Lowest level of a quantum-well structure with 150 meV barriers

In this cross-section the outer rectangles reach to infinity. The inner columns are 5, 8 and 6 nm wide, and the inner rows, from the top, 3 and 5 nm high.

  1    2    3    4    5
  6   [7]   8   [9]  10
 11  [12] [13] [14] [15]
 16  [17]  18   19   20

Brackets mark the well material, with V = 0 and effective mass m = 0.067. Elsewhere V = 150 meV and m = 0.084. Bound the lowest level E of −∇·c∇ + V in the plane, where c = (38.1/m) meV·nm², and its binding energy below the continuum of the quantum wells. Then bound the probabilities of some well-occupied rectangles.

Bounds, including those on the binding energy and probabilities, are rounded outwards (lower ones down, upper ones up). Gaps, binding energies and the probabilities' ranges come from the printed bounds.

In meV and nm, c = 568.7 in the well and 453.6 outside. Motion along any one column or row costs at least that line's one-dimensional lowest level ε.

line | well widths | ε ≥
column 1, 6, 11, 16 | no well | 150
column 2, 7, 12, 17 | unbounded | 0
column 3, 8, 13, 18 | 5 nm | 61.3
column 4, 9, 14, 19 | 8 nm | 36.1
column 5, 10, 15, 20 | 5 nm | 61.3
row 1, 2, 3, 4, 5 | no well | 150
row 6, 7, 8, 9, 10 | 5 nm and 6 nm | 50.6
row 11, 12, 13, 14, 15 | unbounded | 0
row 16, 17, 18, 19, 20 | 5 nm | 61.3

The outermost lines put the continuum's edge between 61.3288 and 61.3289. With ε as the potential along the other axis, and the smaller c throughout, the adiabatic bound is E ≥ 43.3 by columns and 36.2 by rows. Hard walls around a 5 nm strip give E ≤ 568.7×π²/25 ≤ 224.6, too high to show binding.

Hersch's method gives each shared border its own number p, and adds p∫ψ² over that border to the energy on one side and −p∫ψ² on the other, which changes nothing in total. Each rectangle then separates into intervals with these Robin coefficients at their ends (c∂ψ/∂n + pψ = 0), and E is at least the lowest rectangle's level. The table gives each interval's two coefficients and its ground state, with rounded constants and coordinates measured within the rectangle, and adds up the exact levels, each rounded down.

rectangle | x ends: ground state | y ends: ground state | level ≥
1 | (open, −140): exp(0.309x) | (−155, open): exp(−0.342y) | 150 − 43.3 − 53.0 = 53.7
2 | (140, 75): cos(0.276x − 0.84) | (−245, open): exp(−0.540y) | 150 + 34.5 − 132.4 = 52.1
3 | (−75, −95): cosh(0.250x − 0.79) | (−175, open): exp(−0.386y) | 150 − 28.5 − 67.6 = 53.9
4 | (95, 120): cos(0.251x − 0.70) | (−240, open): exp(−0.529y) | 150 + 28.6 − 127.0 = 51.6
5 | (−120, open): exp(−0.265x) | (−170, open): exp(−0.375y) | 150 − 31.8 − 63.8 = 54.4
6 | (open, −220): exp(0.485x) | (−55, 155): sin(0.162(3−y) + 0.44) | 150 − 106.8 + 11.8 = 55.0
7 | (220, 75): cos(0.278x − 0.95) | (−90, 245): sin(0.133(3−y) + 0.30) | 43.9 + 10.1 = 54.0
8 | (−75, −85): cosh(0.239x − 0.85) | (−180, 175): cosh(0.398(3−y) + 2.1) | 150 − 25.9 − 71.9 = 52.2
9 | (85, 120): cos(0.224x − 0.59) | (−65, 240): sin(0.203(3−y) + 0.45) | 28.5 + 23.4 = 51.9
10 | (−120, open): exp(−0.265x) | (−170, 170): exp(−0.375y) | 150 − 31.8 − 63.8 = 54.4
11 | (open, −225): exp(0.496x) | (20, 55): cos(0.173y − 0.25) | 150 − 111.7 + 13.5 = 51.8
12 | (225, 10): sin(0.226x + 0.52) | (40, 90): cos(0.201y − 0.34) | 29.0 + 22.9 = 51.9
13 | (−10, −5): cosh(0.0581(8−x) − 0.15) | (155, 180): cos(0.306y − 0.73) | −2.0 + 53.2 = 51.2
14 | (5, 60): cos(0.127x − 0.069) | (225, 65): cos(0.273y − 0.97) | 9.1 + 42.3 = 51.4
15 | (−60, open): exp(−0.106x) | (205, 170): cos(0.320y − 0.85) | −6.4 + 58.0 = 51.6
16 | (open, −210): exp(0.463x) | (open, −20): exp(0.0441y) | 150 − 97.3 − 0.9 = 51.8
17 | (210, 140): cos(0.309x − 0.87) | (open, −40): exp(0.0703y) | 54.3 − 2.9 = 51.4
18 | (−140, −50): cosh(0.317(8−x) − 0.36) | (open, −155): exp(0.342y) | 150 − 45.6 − 53.0 = 51.4
19 | (50, 45): cos(0.178x − 0.56) | (open, −225): exp(0.496y) | 150 + 14.2 − 111.7 = 52.5
20 | (−45, open): exp(−0.0992x) | (open, −205): exp(0.452y) | 150 − 4.5 − 92.7 = 52.8

Hence E ≥ 51.2, set by rectangle 13. Subdividing tightens this. Each row below uses the optimal p on its grid for the lower bound, and Rayleigh–Ritz with piecewise biquadratic functions for the upper one. Those end in exponential tails.

parts per inner side | per open side | numbers p | lower | upper | gap/binding | time
1 | 1 | 31 | 51.76 | 58.04 | 78% | 10 ms
2 | 2 | 142 | 52.91 | 54.29 | 17% | 30 ms
4 | 4 | 604 | 53.20 | 53.35 | 1.9% | 70 ms
8 | 8 | 2488 | 53.286 | 53.318 | 0.40% | 0.3 s
16 | 17 | 10676 | 53.3081 | 53.3156 | 0.094% | 1.6 s

It binds by 8.0132 to 8.0208 meV (the table divides by the first), where the adiabatic bound allows 18.1 and the certificate 10.2.

Add a potential ±v where the ground state has probability P. As a trial state it gives E(±v) ≤ E ± vP, so with E ≤ 53.3156, Hersch's lower bounds on E(+v) and E(−v) confine P.

place | v | E(+v) ≥ | E(−v) ≥ | proved range of P | best trial state
13 | 2 | 53.7496 | 52.8024 | 21.7% to 25.7% | 23.6%
14 | 2 | 53.6194 | 52.9225 | 15.1% to 19.7% | 17.4%
12 | 2 | 53.5334 | 53.0187 | 10.8% to 14.9% | 12.9%
17 | 1 | 53.3970 | 53.1670 | 8.1% to 14.9% | 11.4%
the barrier | 5 | 54.1018 | 52.4482 | 15.7% to 17.4% | 16.6%